Weighted clusters for the spin-1/2 XY model on a partly triangle-decorated star lattice, J = (1, 1, 1), Δ = 0

Spins 1/2 sit on the infinite star lattice with an extra site joined to both ends of each bond of one kind. Its 2D cell has twelve sites (A1 to A6, B1 to B6), and A5(0,−1) is A5 shifted by (0,−1) cells. Each cell's 21 bonds form three symmetry classes:
class 1, J₁ = 1: A1–A2, A1–A3, A2–A3, A4–A5, A4–A6, A5–A6 (original bonds, making triangles)
class 2, J₂ = 1: A1–B1, A1–B4, A2–B1, A2–B2, A3–B2, A3–B4, A4–B3, A4–B5, A5–B3, A5–B6, A6–B5, A6–B6 (making hexagons)
class 3, J₃ = 1: A1–A5(0,−1), A2–A4, A3–A6(−1,0) (original bonds, making dimers)
H = Σ J (SˣᵢSˣⱼ + SʸᵢSʸⱼ + Δ SᶻᵢSᶻⱼ) counts each bond once, with Δ = 0 and ħ = 1. Bound the ground-state energy per site, e.

Bounds are rounded outwards (lower ones down, upper ones up). Unless stated otherwise, gaps and percentages come from the printed numbers.

Let t₁, t₂, t₃ be the means of ⟨SˣSˣ + SʸSʸ⟩ over each class and z₁, z₂, z₃ those of ⟨SᶻSᶻ⟩ over each class. Then e = 0.5 t₁ + t₂ + 0.25 t₃. One bond splits by its total Sᶻ, with levels −0.5, 0.5, 0. Term by term, e ≥ −(7/4) × 0.5 = −0.8750.

Any state bounds e from above. These repeat a unit along the given cell vectors, perhaps with commuting or disjoint gates on top, so that interval arithmetic can evaluate them on the infinite lattice.
optimized unit | repeated by | e ≤
twelve unentangled spins | (1,0) (0,1) | −0.25 + 10⁻⁶
twelve spins with 21 commuting gates exp(−iθSᶻSᶻ), one a bond, in local axes | (1,0) (0,1) | −0.2725
one 12-site cluster | (1,0) (0,1) | −0.2779
two 12-site clusters joined by four 4-site gates | (1,0) (1,−2) | −0.2896

For Anderson's cluster bound, spread one cell's total couplings, 6 for t₁, 12 for t₂, 3 for t₃, 0 for z₁, 0 for z₂ and 0 for z₃, over the matching terms in a cluster, to make an operator W. Averaged over its symmetry copies, ⟨W⟩ = 12e in the ground state, so e ≥ λ/12 for its lowest eigenvalue λ. The weights can be tuned, and other terms added with weights that cancel over equivalent places, since neither changes that average. These are six of 50 clusters tried with tuned weights, each the best trade-off of bound and simplicity in its size range, except V, picked as a weaker contrast:
I, A1 with its five neighbours: A1, A5(0,−1), A2, A3, B1, B4
II, A1 with four of its five neighbours and three further sites: A1, A2, A3, B2, B1, B4, A4, A6(−1,0)
III, a class-3 bond with its eight neighbours: A1, A5(0,−1), A2, A3, A4(0,−1), A6(0,−1), B1, B4, B3(0,−1), B6(0,−1)
IV, a class-3 bond with its eight neighbours and two further sites: A1, A5(0,−1), A2, A3, A4(0,−1), A6(0,−1), B2, B5(0,−1), B1, B4, B3(0,−1), B6(0,−1)
V, a class-1 triangle with three of its six neighbours and six further sites: A1, A2, A3, A4, A5(0,−1), A6(−1,0), B3, B5, B3(0,−1), B5(−1,0), B6(−1,0), B6(0,−1)
VI, A1 with its five neighbours and eight further sites: A1, A5(0,−1), A2, A3, B2, A4(0,−1), A6(0,−1), B5(0,−1), B1, B4, B3(0,−1), B6(0,−1), A4, A6(−1,0)

The table has certified lower bounds on e, with the number of free weights in brackets. The gap is from a row's best bound to the best trial state's energy, relative to that energy's magnitude, 0.2896.
cluster | sites | bonds by class | equal weights | tuned weights | added pair terms | added four-site terms | gap | seconds
I | 6 | 3+4+1 | −0.3954 | −0.3113 (4) | none free | −0.3113 (7) | 7.5% | 0.2
II | 8 | 3+6+2 | −0.3238 | −0.3097 (6) | −0.3087 (14) | not run | 6.6% | 0.4
III | 10 | 6+8+1 | −0.3932 | −0.3074 (4) | none free | not run | 6.1% | 0.6
IV | 12 | 6+12+1 | −0.3448 | −0.3051 (6) | −0.3045 (10) | not run | 5.1% | 2
V | 12 | 3+6+3 | −0.4855 | none free | none free | not run | 68% | 0.2
VI | 14 | 6+12+3 | −0.3190 | −0.3024 (18) | −0.3011 (56) | not run | 4.0% | 26
On VI, tuned weights close 56% of the gap from −0.3190 and added pair terms 4.4%. The 10 sites of III beat the 12 of V by 0.1781.

Number the sites of IV from 1 to 12. Each row's terms share its weight evenly.
for | terms | equal weight | mean in a ground state of that W | tuned weight
t₁ | 1–3, 1–4, 2–5, 2–6 | 4 | 0.004 | 5.44
t₁ | 3–4, 5–6 | 2 | −0.013 | 0.56
t₂ | 1–9, 1–10, 2–11, 2–12 | 4 | −0.038 | 6.44
t₂ | 3–7, 4–7, 5–8, 6–8 | 4 | −0.212 | 1.02
t₂ | 3–9, 4–10, 5–11, 6–12 | 4 | −0.418 | 4.54
t₃ | 1–2 | 3 | −0.485 | 3
z₁ | 1–3, 1–4, 2–5, 2–6 | 0 | 0.002 | 0.15
z₁ | 3–4, 5–6 | 0 | 0.004 | −0.15
z₂ | 1–9, 1–10, 2–11, 2–12 | 0 | −0.008 | 1.76
z₂ | 3–7, 4–7, 5–8, 6–8 | 0 | −0.081 | −0.34
z₂ | 3–9, 4–10, 5–11, 6–12 | 0 | −0.187 | −1.42
z₃ | 1–2 | 0 | −0.235 | 0
Equal weights let t₂ be −0.418 on 3–9 but −0.038 on the equivalent 1–9. Tuning gives these two terms the weights 1.1 and 1.6, and both means become −0.216 in a mixture of the tuned W's lowest states. For total Sᶻ = 0, 1, 2, 3, 4, W's lowest levels are −3.6614, −3.6580, −3.5840, −3.5040, −3.4135, and no other sector goes below the least of them. With these rounded weights, interval Cholesky factorization proves W ≥ −3.6615, so e ≥ −0.3052. The table's −0.3051 comes from a separate certificate, with the weights tuned to seven decimals.

That optimum still tells apart operators that the lattice makes equivalent. Added terms equalize the sets (a), (b) and (c) in turn, each the best of up to four tried, using three of the four further free weights.
set | added terms | mean just before its turn | weight
(a) | SˣSˣ + SʸSʸ on 7–9, 7–10, 8–11, 8–12 | 0.063 | −0.37
(a) | SˣSˣ + SʸSʸ on 9–10, 11–12 | 0.111 | 0.37
(b) | Sᶻ₇Sᶻ₁₀, Sᶻ₈Sᶻ₁₂, Sᶻ₇Sᶻ₉, Sᶻ₈Sᶻ₁₁ | 0.002 | −0.23
(b) | Sᶻ₉Sᶻ₁₀, Sᶻ₁₁Sᶻ₁₂ | 0.022 | 0.23
(c) | SˣSˣ + SʸSʸ on 1–7, 2–8 | −0.011 | −0.1
(c) | SˣSˣ + SʸSʸ on 3–10, 4–9, 5–12, 6–11 | 0.006 | 0.1
The twelve earlier weights are now 5.28, 0.72, 6.55, 1.36, 4.09, 3, 0.17, −0.17, 1.55, −0.38, −1.17, 0. With this rounding, W ≥ −3.6540, so e ≥ −0.3045, a gain of 0.0007. With unrounded weights, the three steps bring 66%, 24% and 10% of the gain.

The best lower bound is the table's entry for VI with added pair terms, whose certificate isn't printed. So −0.3011 ≤ e ≤ −0.2896, which is 0.0396 to 0.0511 below the unentangled state's −0.25. Diagonalizing 12 sites with periods (1,0) (0,1) gives an uncertified −0.3031, which the lower bound rules out for the infinite lattice.
uncertified mean | optimum of cluster VI | best trial state | difference × coefficient in e
t₁ | 0.0181 | 0.0651 | 0.0235
t₂ | −0.2283 | −0.2469 | −0.0186
t₃ | −0.3271 | −0.3009 | 0.0066
z₁ | 0.0064 | 0.0199 | 0.0000
z₂ | −0.0826 | −0.0888 | 0.0000
z₃ | −0.1152 | −0.1016 | 0.0000
The last column adds up to 0.0115, which is cluster VI's gap.

Retuning cluster IV, without added terms, at other values of Δ gives these bounds, beside some of its uncertified means:
Δ | e ≥ | z₁ | z₂ | z₃
−0.6 | −0.2629 | 0.09 | 0.10 | 0.01
−0.4 | −0.2690 | −0.004 | −0.03 | −0.14
−0.2 | −0.2846 | −0.004 | −0.06 | −0.13
0.2 | −0.3290 | −0.002 | −0.09 | −0.12
0.4 | −0.3550 | 0.001 | −0.10 | −0.12
0.8 | −0.4105 | 0.004 | −0.11 | −0.13
Used as a trial state at another Δ, the original ground state has energy e + (0.5 z₁ + z₂ + 0.25 z₃)(Δ), which can't be below that row's bound. Since e ≤ −0.2896, Δ = 0.8 gives 0.5 z₁ + z₂ + 0.25 z₃ ≥ (−0.4105 + 0.2896)/0.8 ≥ −0.152 and Δ = −0.4 gives 0.5 z₁ + z₂ + 0.25 z₃ ≤ (−0.2690 + 0.2896)/(−0.4) ≤ −0.051.